Weighted clusters for the spin-1 Heisenberg model on the bilayer dice lattice, J = (1, 0.8, 1)

Spins 1 sit on the infinite bilayer dice lattice. Its 2D cell has six sites (A1, A2, B1 to B4), and B2(1,0) is B2 shifted by (1,0) cells. Each cell's 15 bonds form three symmetry classes:
class 1, J₁ = 1: A1–B2, A1–B2(1,0), A1–B2(0,1), A1–B3, A1–B3(−1,0), A1–B3(0,−1), A2–B1, A2–B1(1,0), A2–B1(0,1), A2–B4, A2–B4(−1,0), A2–B4(0,−1) (in a layer, making separate nets)
class 2, J₂ = 0.8: B1–B2, B3–B4 (rungs, making dimers)
class 3, J₃ = 1: A1–A2 (rungs, making dimers)
H = Σ J Sᵢ·Sⱼ counts each bond once, with ħ = 1. Bound the ground-state energy per site, e.

Bounds are rounded outwards (lower ones down, upper ones up). Unless stated otherwise, gaps and percentages come from the printed numbers.

Let c₁, c₂, c₃ be the means of ⟨S·S⟩ over each class. Then e = 2c₁ + (4/15)c₂ + (1/6)c₃. Adding angular momenta shows 3c₁ + c₂ ≥ −5 on a four-arm star (B1, A2, B2, A2(−1,0), A2(0,−1)), 6c₁ ≥ −7 on a six-arm star (A1, B2, B3, B2(1,0), B2(0,1), B3(−1,0), B3(0,−1)) and 6c₁ + c₃ ≥ −8 on a seven-arm star (A1, A2, B2, B3, B2(1,0), B2(0,1), B3(−1,0), B3(0,−1)). Multiplying by 4/15, 1/30 and 1/6 and summing gives e ≥ −2.9000.

Any state bounds e from above. These repeat a unit along the given cell vectors, perhaps with commuting or disjoint gates on top, so that interval arithmetic can evaluate them on the infinite lattice.
optimized unit | repeated by | e ≤
six unentangled spins | (1,0) (0,1) | −2.4333
six spins with 15 commuting gates exp(−iθSᶻSᶻ), one a bond, in local axes | (1,0) (0,1) | −2.6690
one 10-site and one 8-site cluster | (1,1) (1,−2) | −2.5727
one 10-site and one 8-site cluster joined by six 3-site gates | (1,0) (1,−3) | −2.6481

For Anderson's cluster bound, spread one cell's total couplings, 12 for c₁, 1.6 for c₂ and 1 for c₃, over the matching terms in a cluster, to make an operator W. Averaged over its symmetry copies, ⟨W⟩ = 6e in the ground state, so e ≥ λ/6 for its lowest eigenvalue λ. The weights can be tuned, and other terms added with weights that cancel over equivalent places, since neither changes that average. These are five of 22 clusters tried with tuned weights, each the best trade-off of bound and simplicity in its size range, except IV, picked as a weaker contrast:
I, a square with one of its 14 neighbours: A1, A2, B1, B2, B3
II, B1 with its four neighbours and one further site: B1, A2, B2, A2(−1,0), A2(0,−1), A1
III, A1 with six of its seven neighbours and one further site: A1, B2, B3(−1,0), B3(0,−1), B2(1,0), B2(0,1), A2, B1
IV, a square with four of its 14 neighbours: A1, A2, B1, B2, B1(1,0), B1(0,1), B2(1,0), B2(0,1)
V, A1 with its seven neighbours and one further site: A1, B2, B3(−1,0), B3(0,−1), B3, B2(1,0), B2(0,1), A2, B1

The table has certified lower bounds on e, with the number of free weights in brackets. The gap is from a row's best bound to the best trial state's energy, relative to that energy's magnitude, 2.6690.
cluster | sites | bonds by class | equal weights | tuned weights | added pair terms | added four-site terms | gap | seconds
I | 5 | 3+1+1 | −3.5418 | −3.4339 (2) | −3.4338 (8) | −3.4338 (9) | 29% | 0.1
II | 6 | 4+1+1 | −3.2323 | −3.1055 (2) | −3.0989 (10) | −3.0989 (15) | 16% | 0.5
III | 8 | 6+1+1 | −2.9946 | −2.9236 (3) | −2.8928 (18) | −2.8928 (49) | 8.4% | 3
IV | 8 | 6+3+1 | −3.1402 | none free | none free | none free | 18% | 0.1
V | 9 | 7+1+1 | −2.9253 | −2.8670 (4) | −2.8200 (28) | not run | 5.7% | 6
On V, tuned weights close 23% of the gap from −2.9253 and added pair terms 18%. The 6 sites of II beat the 8 of IV by 0.0413.

Number the sites of V from 1 to 9. Each row's terms share its weight evenly.
for | terms | equal weight | mean in a ground state of that W | tuned weight
c₁ | 1–2 | 12/7 | −1.073 | 2.7
c₁ | 1–3, 1–4 | 24/7 | −1.157 | 3.6
c₁ | 1–5 | 12/7 | −1.157 | 1.8
c₁ | 1–6, 1–7 | 24/7 | −1.157 | 3.6
c₁ | 8–9 | 12/7 | −1.530 | 0.3
c₂ | 2–9 | 1.6 | −1.397 | 1.6
c₃ | 1–8 | 1 | −0.935 | 1
Equal weights let c₁ be −1.530 on 8–9 but −1.073 on the equivalent 1–2. Tuning gives these two terms the weights 0.30 and 2.7, and both means become −1.141 in a mixture of the tuned W's lowest states. For total Sᶻ = 3, 4, 5, 6, 7, W's lowest levels are −17.2024, −17.2024, −17.2024, −15.5437, −12.8254, and no other sector goes below the least of them. With these rounded weights, interval Cholesky factorization proves W ≥ −17.2024, so e ≥ −2.8671. The table's −2.8670 comes from a separate certificate, with the weights tuned to seven decimals.

That optimum still tells apart operators that the lattice makes equivalent. Added terms equalize the sets (a), (b) and (c) in turn, each the best of up to four tried, using nine of the 24 further free weights.
set | added terms | mean just before its turn | weight
(a) | S·S on 2–6, 2–7 | 0.886 | −1.661
(a) | S·S on 3–4 | 1.000 | 0.47
(a) | S·S on 3–5, 4–5 | 1.000 | 0.721
(a) | S·S on 6–7 | 1.000 | 0.47
(b) | S·S on 1–9 | 0.961 | −0.247
(b) | S·S on 2–8 | 0.970 | −1.778
(b) | S·S on 3–8, 4–8 | 0.978 | 0.888
(b) | S·S on 5–8 | 0.978 | 0.25
(b) | S·S on 6–8, 7–8 | 0.987 | 0.887
(c) | S·S on 2–3, 2–4 | 0.946 | −1.662
(c) | S·S on 3–7, 4–6 | 0.980 | 0.94
(c) | S·S on 5–6, 5–7 | 0.980 | 0.722
The seven earlier weights are now 2.421, 3.795, 2.023, 3.796, −0.035, 1.6, 1. With this rounding, W ≥ −16.9630, so e ≥ −2.8272, a gain of 0.0399. With unrounded weights, the three steps bring 80%, 13% and 7% of the gain. The table's −2.8200 comes from a separate certificate, with all 28 free weights tuned to seven decimals.

The best lower bound is the table's entry for V with added pair terms, whose certificate isn't printed. So −2.8200 ≤ e ≤ −2.6690, which is 0.2357 to 0.3867 below the unentangled state's −2.4333. Quantum Monte Carlo on 864 sites at temperature 1/20 gives an uncertified −2.7079 ± 0.0004, 74% of the way from the lower bound to the upper.
uncertified mean | optimum of cluster V | best trial state | difference × coefficient in e
c₁ | −1.1466 | −1.0958 | 0.1016
c₂ | −1.3418 | −1.1489 | 0.0514
c₃ | −1.0139 | −1.0256 | −0.0020
The last column adds up to 0.1510, which is cluster V's gap.

Retuning cluster III, without added terms, at other values of J₃ gives these bounds, beside its uncertified means:
J₃ | e ≥ | c₁ | c₂ | c₃
0.25 | −2.8073 | −1.18 | −1.52 | −0.86
0.5 | −2.8442 | −1.18 | −1.52 | −0.91
0.75 | −2.8830 | −1.18 | −1.53 | −0.95
1.25 | −2.9657 | −1.17 | −1.53 | −1.03
1.5 | −3.0095 | −1.17 | −1.54 | −1.07
2 | −3.1013 | −1.16 | −1.54 | −1.13